Power iteration with two-sided bounds for Rydberg atoms with blockade on a triangle with a tail

The bonds ⟨ij⟩ are 1–2, 1–3, 2–3, 3–4. Each atom is 0 or 1 (excited, at energy δ), and bonded atoms are never both excited. Each allowed flip has amplitude −g. Enclose the lowest eigenvalue E₀ for
  (a) g = 1; δ = −4
  (b) g = 1; δ = −2

Bounds are rounded outwards (lower ones down, upper ones up). Percentages come from the rounded numbers as printed.

(a) No off-diagonal element is positive, so by Perron–Frobenius some ground state is nonnegative and has every symmetry. Up to the site permutation (1 2), the amplitudes (with their weights) are ψ₁ on 0000 (1), ψ₂ on 1000 (2), ψ₃ on 0010 (1), ψ₄ on 0001 (1), ψ₅ on 1001 (2). The weight w counts the configurations that share an amplitude. H is symmetric for the squared norm Σ wψ², and ⟨H⟩ = Σ wψ(Hψ)/Σ wψ². On the amplitudes, H acts as
  (Hψ)₁ = −2ψ₂ − ψ₃ − ψ₄
  (Hψ)₂ = −ψ₁ − 4ψ₂ − ψ₅
  (Hψ)₃ = −ψ₁ − 4ψ₃
  (Hψ)₄ = −ψ₁ − 4ψ₄ − 2ψ₅
  (Hψ)₅ = −ψ₂ − ψ₄ − 8ψ₅

For any positive ψ, E₀ lies between the least and the greatest ratio Hψ/ψ (Collatz–Wielandt), taken entry by entry. A well-chosen constant minus H amplifies the ground state. Apply −2 − H repeatedly, removing common factors. Each row gives valid bounds, rounded outwards, with the first entry that sets each, and the best are kept:
ψ | Hψ | least ratio | greatest ratio
(1, 1, 1, 1, 1) | (−4, −6, −5, −7, −10) | −10.0000 (ψ₅) | −4.0000 (ψ₁)
(2, 4, 3, 5, 8) | (−16, −26, −14, −38, −73) | −9.1250 (ψ₅) | −4.6666 (ψ₃)
(12, 18, 8, 28, 57) | (−72, −141, −44, −238, −502) | −8.8071 (ψ₅) | −5.5000 (ψ₃)
(48, 105, 28, 182, 388) | (−420, −856, −160, −1552, −3391) | −8.7500 (ψ₁) | −5.7142 (ψ₃)
The last ψ has ⟨H⟩ = −3118280/359350 ≤ −8.6775.

Hence −8.75 ≤ E₀ ≤ −8.6775, a gap of 11% of the trial energy's depth below the best unsymmetrized configuration (at −8). Numerically (uncertified) E₀ ≈ −8.6866, so the lower bound has 87% of the slack.

(b) Now
  (Hψ)₁ = −2ψ₂ − ψ₃ − ψ₄
  (Hψ)₂ = −ψ₁ − 2ψ₂ − ψ₅
  (Hψ)₃ = −ψ₁ − 2ψ₃
  (Hψ)₄ = −ψ₁ − 2ψ₄ − 2ψ₅
  (Hψ)₅ = −ψ₂ − ψ₄ − 4ψ₅

Apply −1 − H repeatedly:
ψ | Hψ | least ratio | greatest ratio
(1, 1, 1, 1, 1) | (−4, −4, −3, −5, −6) | −6.0000 (ψ₅) | −3.0000 (ψ₃)
(3, 3, 2, 4, 5) | (−12, −14, −7, −21, −27) | −5.4000 (ψ₅) | −3.5000 (ψ₃)
(9, 11, 5, 17, 22) | (−44, −53, −19, −87, −116) | −5.2728 (ψ₅) | −3.8000 (ψ₃)
(35, 42, 14, 70, 94) | (−168, −213, −63, −363, −488) | −5.1915 (ψ₅) | −4.5000 (ψ₃)
(133, 171, 49, 293, 394) | (−684, −869, −231, −1507, −2040) | −5.1777 (ψ₅) | −4.7142 (ψ₃)
The last ψ has ⟨H⟩ = −2448560/474893 ≤ −5.1560.

Hence −5.1777 ≤ E₀ ≤ −5.1560, a gap of 1.9% of the trial energy's depth below the best unsymmetrized configuration (at −4). Numerically E₀ ≈ −5.1567, so the lower bound has 97% of the slack.